Classical spins with Dzyaloshinskii–Moriya, Kitaev and single-ion terms on the simple cubic lattice, with J₁, D₁, K₂ and A

The infinite simple cubic lattice consists of the integer points (x, y, z), with metric R² = x² + y² + z². Each site has a classical unit vector S in three dimensions, and each pair of class 1 has the energy J₁ S·S′ + D₁ n·(S×S′) and each pair of class 2 has the energy K₂ S_γS′_γ. For the separation (x, y, z) from S to S′, n is the shortest integer vector along it, and γ is the axis on which n vanishes. Each site adds A S_z².

class | R² | example | pairs per site
1 | 1 | (0,0,0) to (1,0,0) | 3
2 | 2 | (0,0,0) to (1,1,0) | 6

Bound the ground-state energy per site, E₀, for (J₁, D₁, K₂, A) = (−2, −5, −3, 2), (6, 4, 1, −1), (−5, −3, 2, −3) and (−2, 2, −2, −1).

Decimal bounds are rounded outwards (lower ones down, upper ones up). Gaps come from the printed bounds.

The Luttinger–Tisza method relaxes |S| = 1 on every site to ⟨|S|²⟩ = 1 on average. The energy is then a quadratic form in Fourier modes, so E₀ ≥ min λ(k), where λ is the lowest eigenvalue of Λ = ½ Σ M e^(ik·r), summed over the separations r, with M the matrix of a bond S·MS′ (and twice the single-ion matrix at r = 0). Here k·r = ux + vy + wz. The nonzero upper entries are
Λ(x,x) = J₁(cos u + cos v + cos w) + 2K₂ cos v cos w
Λ(x,y) = D₁ i sin w
Λ(x,z) = −D₁ i sin v
Λ(y,y) = J₁(cos u + cos v + cos w) + 2K₂ cos u cos w
Λ(y,z) = D₁ i sin u
Λ(z,z) = J₁(cos u + cos v + cos w) + 2K₂ cos u cos v + A

Symmetric points of the zone, with some exact eigenvalues, are:
k₁ = (0°, 0°, 0°): 3J₁ + 2K₂ (×2), 3J₁ + 2K₂ + A
k₂ = (180°, 0°, 0°): J₁ − 2K₂, J₁ − 2K₂ + A, J₁ + 2K₂
k₃ = (0°, 0°, 180°): J₁ − 2K₂ (×2), J₁ + 2K₂ + A
k₄ = (180°, 180°, 0°): −J₁ − 2K₂ (×2), 2K₂ + A − J₁
k₅ = (180°, 0°, 180°): −J₁ − 2K₂, A − J₁ − 2K₂, 2K₂ − J₁
k₆ = (180°, 180°, 180°): 2K₂ − 3J₁ (×2), 2K₂ + A − 3J₁

For (−2, −5, −3, 2), the largest singular value of M is √29 in class 1 and 3 in class 2, and the single-ion term is at least 0, so term by term E₀ ≥ −3·√29 − 6·3 ≥ −34.16.
In floating point, λ = −12, −8, −6, −2, −4, 0 at the symmetric points. The least found is −13.5654, at k = (21.7°, 21.7°, 31.4°). A grid of N steps along each reciprocal period misses at most B(2π/N)²/8, where B sums bounds on Λ's second derivatives in those phases. With B = 39, the grids N = 8, 64, 8192 (refined only where needed, in interval arithmetic) have the least λ = −13.1924, −13.5583, −13.56537, and so prove E₀ ≥ −16.2, −13.606, −13.5654, in 0.7 s. The eigenvector there is elliptical, with axis ratio 0.93.
Coplanar spins, optimized in the 8-site cell with periods (1,0,0), (0,1,0), (0,0,8) (directions not listed), have energies per site, coupling by coupling, of (−5.4142, −3.5355, −4.2426, 0) and E ≤ −13.1923. Coplanar spins at azimuth k·r on the site at r, with k = (0°, 0°, 32°), all at polar angle 90° (as whenever none is given), turning right-handedly about (0,0,1) and averaged over a common phase, have energies (−5.69610, −2.64960, −5.08829, 0) and E ≤ −13.4339. So −13.5654 ≤ E₀ ≤ −13.4339. Relative to the size of the upper bound, the gaps were 154% (terms) and 0.98% (Luttinger–Tisza).

For (6, 4, 1, −1), the largest singular value of M is √52 in class 1 and 1 in class 2, and the single-ion term is at least −1, so term by term E₀ ≥ −3·√52 − 6·1 − 1 ≥ −28.64.
Here λ = 19, 3, 4, −8, −9, −17 at the symmetric points. The least found is −18.2009, at k = (180°, 135.4°, 180°). With B = 36, the grids N = 8, 64, 8192 have the least λ = −18.2007, −18.2007, −18.20088, and so prove E₀ ≥ −21.0, −18.245, −18.2009, in 0.8 s. The eigenvector there is elliptical, with axis ratio 0.84.
Coplanar spins, optimized in the 7-site cell with periods (1,0,1), (0,1,1), (2,2,−3) (directions not listed), have energies (−16.2060, −2.9730, 1.6221, −0.4209) and E ≤ −17.9778. Coplanar spins with k = (180°, −135°, 180°), turning right-handedly about (0,1,0) and averaged over a common phase, have energies (−16.2426, −2.8284, 1.4142, −1/2) and E ≤ −18.1568. So −18.2009 ≤ E₀ ≤ −18.1568. The gaps were 58% (terms) and 0.24% (Luttinger–Tisza).

For (−5, −3, 2, −3), the largest singular value of M is √34 in class 1 and 2 in class 2, and the single-ion term is at least −3, so term by term E₀ ≥ −3·√34 − 6·2 − 3 ≥ −32.50.
Here λ = −14, −12, −9, 1, −2, 16 at the symmetric points. The least found is −15.0355, at k = (69.3°, 0°, 0°). With B = 36, the grids N = 8, 64, 8192 have the least λ = −14.8541, −15.0342, −15.0355, and so prove E₀ ≥ −17.7, −15.078, −15.0356, in 0.6 s. The eigenvector there is elliptical, with axis ratio 0.60.
Parallel spins along (0,0,1) have energies (−15, 0, 4, −3) and E = −14. Coplanar spins with k = (71.6°, 0°, 0°), turning right-handedly about (1,0,0) and averaged over a common phase, have energies (−11.5782, −2.8466, 1.2626, −3/2) and E ≤ −14.6622. So −15.0356 ≤ E₀ ≤ −14.6622. The gaps were 122% (terms) and 2.5% (Luttinger–Tisza).

For (−2, 2, −2, −1), the largest singular value of M is √8 in class 1 and 2 in class 2, and the single-ion term is at least −1, so term by term E₀ ≥ −3·√8 − 6·2 − 1 ≥ −21.49.
Here λ = −11, −6, −7, −3, −2, 1 at the symmetric points. The least found is −11.0287, at k = (10.7°, 10.7°, 0°). With B = 24, the grids N = 8, 64, 8192 have the least λ = −11, −11.0285, −11.0287, and so prove E₀ ≥ −12.9, −11.058, −11.0288, in 0.5 s. The eigenvector there is elliptical, with axis ratio 0.45.
Parallel spins along (0,0,1) have energies (−6, 0, −4, −1) and E = −11. So −11.0288 ≤ E₀ ≤ −11. The gaps were 95% (terms) and 0.26% (Luttinger–Tisza).